A spin-1 Coulomb problem with spin–orbit coupling along one axis, in a Zeeman field

In effective atomic units, H = ½p² + 0.2S_yp_z − S_z − 1/r, with spin-1 matrices S. Enclose E, the lowest level with L_z = m = 1 and odd parity under z → −z combined with 2S_z² − 1, in the 3D continuum.

Bounds are rounded outwards (lower ones down, upper ones up). Gaps and percentages come from the printed numbers.

Without the attraction, H₀ has the lowest band ½p² − √((0.2p_z)² + 1²). At its minimum the spin lies along the field, and the energy is E₀ = −1.

Absorbing the coupling into a matrix gauge field costs at most 0.04/2, so the diamagnetic inequality at m = 1 gives E ≥ −0.125 − 0.02 − 1 = −1.145. Giving 0.48p² to the attraction puts its lowest level in this sector, n = 2, at −0.125/0.96. Then the band of H₀ − 0.48p² starts at −1. Together, E ≥ −1.13021. From above, the trial function r e^(−λr) with nℓ, spin = 2p, 0 has ⟨H⟩ = 0.5λ² − 0.5λ, and λ = 0.5 gives E ≤ −0.125.

To prove E ≥ ε, show that H − ε has no negative eigenvalue. For a share t of the kinetic energy, write H − ε = [t(p² + λ²)/2 − 1/r] + W. The bracket is diagonal in the Sturmians, which are Coulomb functions with the common exponent λ and ⟨1/r⟩ = 1. Its entries are tλn − 1, with n = radial nodes + ℓ + 1, so only the first few are negative. If W ≥ 0, then W ≥ WP(PWP)⁻¹PW for any projector P (Aronszajn), and with P on a few Sturmians that leaves a finite matrix. For one function φ, with w = ⟨s, Wφ⟩ on each Sturmian s, the determinant changes sign, so that one negative eigenvalue is lifted, if ⟨φ, Wφ⟩ + Σw²/(tλn − 1) < 0. Sturmians left out of a table have w = 0.

Take t = 0.9, λ = 0.4 and ε = −1.073. Then the band of H₀ − 0.45p² starts at −1. That is at least ε + tλ²/2 = −1.001, so W ≥ 0. For the single Sturmian φ with nℓ, spin = 2p, 0, which S_z annihilates,
  Wφ = [0.08/r + 0.993 + 0.2S_yp_z]φ.
The table has each operator's element between s and φ at λ = 1. By scaling, w is their sum with the weights 0.993/0.4 = 2.4825 and 0.2, plus 0.08 for s = φ.
s (nℓ, spin) | overlap | S_yp_z | w | tλn − 1 | w²/(tλn − 1)
2p, 0 | 2 | 0 | 5.045 | −0.28 | −90.90
3p, 0 | −1 | 0 | −2.483 | 0.08 | 77.07
3d, +1 | 0 | √2/2 | 0.1414 | 0.08 | 0.2499
3d, −1 | 0 | −√2/2 | −0.1414 | 0.08 | 0.2499
The last column and ⟨φ, Wφ⟩ = 5.045 add up to −8.3 < 0. That lifts the bracket's only negative entry, so E ≥ −1.073.

Now P takes all Sturmians with n ≤ N. The upper bound is Rayleigh–Ritz's in the same shells, with its own λ, and both are checked in interval arithmetic.
N | functions | λ | t | lower | upper | gap/binding | seconds, given λ
2 | 1 | 0.4 | 0.9 | −1.073 | −0.12 | 17 | 0.009
3 | 4 | 0.35 | 0.95 | −1.0582 | −1.05594 | 0.040 | 0.009
4 | 8 | 0.4 | 0.7 | −1.05674 | −1.056492 | 0.0044 | 0.009
6 | 21 | 0.4 | 0.7 | −1.0565466 | −1.05654144 | 9.1e-5 | 0.01
8 | 40 | 0.5 | 0.45 | −1.05654217 | −1.056542007 | 2.9e-6 | 0.01
11 | 80 | 0.5 | 0.45 | −1.05654204776 | −1.05654204733 | 7.6e-9 | 0.02
The binding energy obeys 0.05654204733 ≤ E₀ − E ≤ 0.05654204776, and relative gaps use its lower end. The earlier lower bounds fall short of the best upper one by 156% (diamagnetic inequality), 130% (shared kinetic energy) and 29% (one-function projection).

Perturbation theory from −1/8 adds −0.02 (ℓ = 2) at second order. Its total, −0.145, is above the best upper bound by 1610% of the binding energy.

Keeping only the lowest angular momenta, at N = 6 and the same λ, with t searched afresh:
max ℓ | its weight in ψ at N = 11 (uncertified) | lower | upper
1 | 5.3e-4 | −1.068 | −0.12
2 | 0.9988 | −1.0642 | −1.05603
3 | 5.0e-4 | −1.056562 | −1.0565349
4 | 1.2e-4 | −1.0565478 | −1.05654136

The best Ritz function's moments (uncertified), with the first trial's in brackets, are ⟨1/r⟩ ≈ 0.113 (0.250), ⟨r⟩ ≈ 10.3 (5.00), ⟨S_yp_z⟩ ≈ −0.0101 (0) and ⟨S_z⟩ ≈ 0.999 (0).

Other levels, bounded the same way:
sector | level | lower | upper | level − E ≥ | ≤
m = 0, even parity | 1 | −1.503639 | −1.503625 | −0.447097 | −0.447082
m = 0, odd parity | 1 | −1.128885 | −1.128884 | −0.072343 | −0.072341
m = 1, even parity | 1 | −1.125891 | −1.125890 | −0.069349 | −0.069347

The sector's lowest level of H + gS_z is concave in g, and its slope is the mean ⟨S_z⟩. So the chords between lower bounds at ±g and E ≤ −1.05654204733 enclose that mean.
g | lower at g | lower at −g | mean ≥ | ≤
0.3 | −0.75698934693 | −1.35630778191 | 0.99850 | 0.99922
0.03 | −1.02657378054 | −1.08651223769 | 0.998942 | 0.999007
0.003 | −1.05354513153 | −1.05953898320 | 0.9989719 | 0.9989787